The Hartree–Fock weight in ScO₂⁻, from energy moments

ScO₂⁻ lies in the yz plane, with z pointing from Sc along the bisector of its two equal bonds. It has Sc–O = 1.79 Å and ∠OScO = 127°. Ĥ is the Coulomb Hamiltonian of 16 electrons (22 more are frozen) in 11 orbitals: 7a₁² 4b₂² 8a₁² 5b₂² 1a₂² 9a₁² 3b₁² 6b₂² of Hartree–Fock (RHF) in def2-TZVP, and the lowest 3 of the 6 virtual combinations closest to the MINAO space. Its rounded integrals define a finite-basis problem, not the continuum one. Energies are in mEh, with totals counted from E(RHF) = −909.550 Eh. The Fock levels are 7a₁ −884 (85% on O), 4b₂ −853 (89% on O), 8a₁ −207 (87% on O), 5b₂ −182 (81% on O), 1a₂ −166 (80% on O), 9a₁ −149 (93% on O), 3b₁ −147 (95% on O), 6b₂ −134 (98% on O), 10a₁ 233 (97% on Sc), 4b₁ 402 (95% on Sc) and 11a₁ 405 (95% on Sc). Percentages are uncertified weights of orbitals on sets of like atoms and, below, of vectors in excitations i → a of the RHF determinant (only the largest are listed).

ψ is the lowest of 2361 ¹A₁ states (in C₂v), with energy E₀. Bound w = |⟨Φ|ψ⟩|², for the RHF determinant Φ, from its Lanczos coefficients a_k (diagonal) and b_k, which encode its energy moments, and a sharp floor under the second level. Bounds are rounded outwards. Widths are taken from the printed bounds; other table entries, intermediate steps and diagnostics use unrounded values.

As exceptions, (V/D)², the share of the variance and the share of the slack come from the printed numbers.

The second ¹A₁ level (96% 9a₁ → 10a₁), rounded down, is β = 148. A verified Cholesky factorization of Ĥ − β plus a rank-one term proves that only ψ lies below it (this step needs the whole matrix, and is not timed below). So w is Φ's whole weight below 148. These are the heaviest excitations in ψ, each with the norm V and mean energy D of its part of ĤΦ, and the first-order weight (V/D)² (all uncertified):
excitation | coupling V | energy D | (V/D)² | weight in ψ
9a₁ 3b₁ → 4b₁ 11a₁ | 28 | 873 | 0.0010 | 0.0010
3b₁ → 4b₁ | 0 | – | 0 | 0.00045
9a₁ → 11a₁ | 0 | – | 0 | 0.00039
5b₂ 1a₂ → 4b₁ 11a₁ | 19 | 835 | 0.00052 | 0.00038
9a₁² → 11a₁² | 18 | 892 | 0.00041 | 0.00037

Their V² make up 41% of the variance, b₁² = 59.79². With a₁ = 0, Cantelli's inequality gives w ≥ 148²/(148² + 59.79²) ≈ 0.859. Next, a₂ = 1288.35, so the Ritz values are 644.175 ∓ √(644.175² + 59.79²) = −2.77 and 1291.12. As E₀ is below the first, averaging (Ĥ − 1291.12)² in Φ gives w ≤ (59.79² + 1291.12²)/1293.89² ≈ 0.998 (Gauss). For the other side, the pivots of the Lanczos matrix minus β start from d₁ = −148, with d₂ = 1288.35 − 148 + 59.79²/148 = 1164.5. Closing the chain with a* = β + b₂²/d₂ = 148 + 613.44²/1164.5 = 471.2 makes β an eigenvalue, with the levels −7, 148 and 1618.5 (Gauss–Radau) and the lowest eigenvector (1, −0.1176, 0.1509). No spectrum with these moments has less weight below β (Chebyshev–Markov–Stieltjes), so w ≥ 1/(1 + 0.1176² + 0.1509²) ≈ 0.964.

Repeating this for 10 steps (27 ms to find a_k and b_k), the lowest levels also enclose E₀ (Lehmann, Ritz). The last column uses the uncertified w = 0.995363:
k | a_k | b_k | d_k | a* | E₀ ≥ | E₀ ≤ | w ≥ | w ≤ | width/(1 − w)
1 | 0 | 60 | −148 | 124 | −24.2 | 0 | 0.859 | 1 | 30
2 | 1288 | 613 | 1165 | 471 | −7.1 | −2.7 | 0.964 | 0.998 | 7.3
3 | 2115 | 919 | 1644 | 661 | −4.21 | −3.20 | 0.9877 | 0.9969 | 2.0
4 | 2553 | 1737 | 1891 | 1743 | −3.77 | −3.30 | 0.9918 | 0.9966 | 1.0
5 | 3311 | 1850 | 1568 | 2331 | −3.65 | −3.38 | 0.9930 | 0.9962 | 0.69
6 | 4721 | 2194 | 2390 | 2162 | −3.59 | −3.42 | 0.9937 | 0.9959 | 0.47
7 | 5296 | 2955 | 3134 | 2934 | −3.546 | −3.449 | 0.9942 | 0.9957 | 0.32
8 | 5560 | 1720 | 2625 | 1274 | −3.511 | −3.465 | 0.99474 | 0.99548 | 0.16
9 | 4029 | 1994 | 2755 | 1591 | −3.492 | −3.470 | 0.99505 | 0.99542 | 0.080
10 | 4226 | 2101 | 2635 | 1823 | −3.4827 | −3.4729 | 0.99519 | 0.99539 | 0.043

At k = 3, 83% of the slack is in the lower bound, whose spectrum puts 0.010 at 148. The true second level has 1.5×10⁻⁵, and the heaviest excited levels have 0.0015 at 281 (44% 9a₁ → 11a₁), 0.00037 at 953 (38% 5b₂ 1a₂ → 4b₁ 11a₁) and 0.00025 at 974 (37% 1a₂ 6b₂ → 4b₁ 11a₁), uncertified. Lowering β to 72 or 27 would leave w ≥ 0.965 or 0.840. Knowing E₀ = −3.47 would give Eckart's w ≥ 148/151.47 ≈ 0.977, and Gordon's w ≤ 1/(1 + (3.47/59.79)²) ≈ 0.997, and then [0.9921, 0.9961] at k = 2, [0.9943, 0.9957] at k = 3 and [0.99477, 0.99548] at k = 4.

Varying Sc–O, with new orbitals each time:
Sc–O | b₁ | a₂ | b₂ | β | w ≥ (Cantelli) | w at k = 2 | w later | heaviest excitation
1.60 Å | 75 | 1415 | 629 | 154 | 0.809 | [0.955, 0.998] | [0.9913, 0.9953] at k = 5 | 0.11% 3b₁ 9a₁ → 4b₁ 11a₁
1.79 Å | 60 | 1288 | 613 | 148 | 0.859 | [0.964, 0.998] | [0.9918, 0.9966] at k = 4 | 0.10% 9a₁ 3b₁ → 4b₁ 11a₁
2.00 Å | 54 | 1160 | 605 | 124 | 0.842 | [0.955, 0.998] | [0.9908, 0.9958] at k = 5 | 0.10% 9a₁ 3b₁ → 4b₁ 11a₁
2.10 Å | 53 | 1101 | 604 | 111 | 0.816 | [0.943, 0.998] | [0.9899, 0.9939] at k = 7 | 0.10% 9a₁ 3b₁ → 4b₁ 11a₁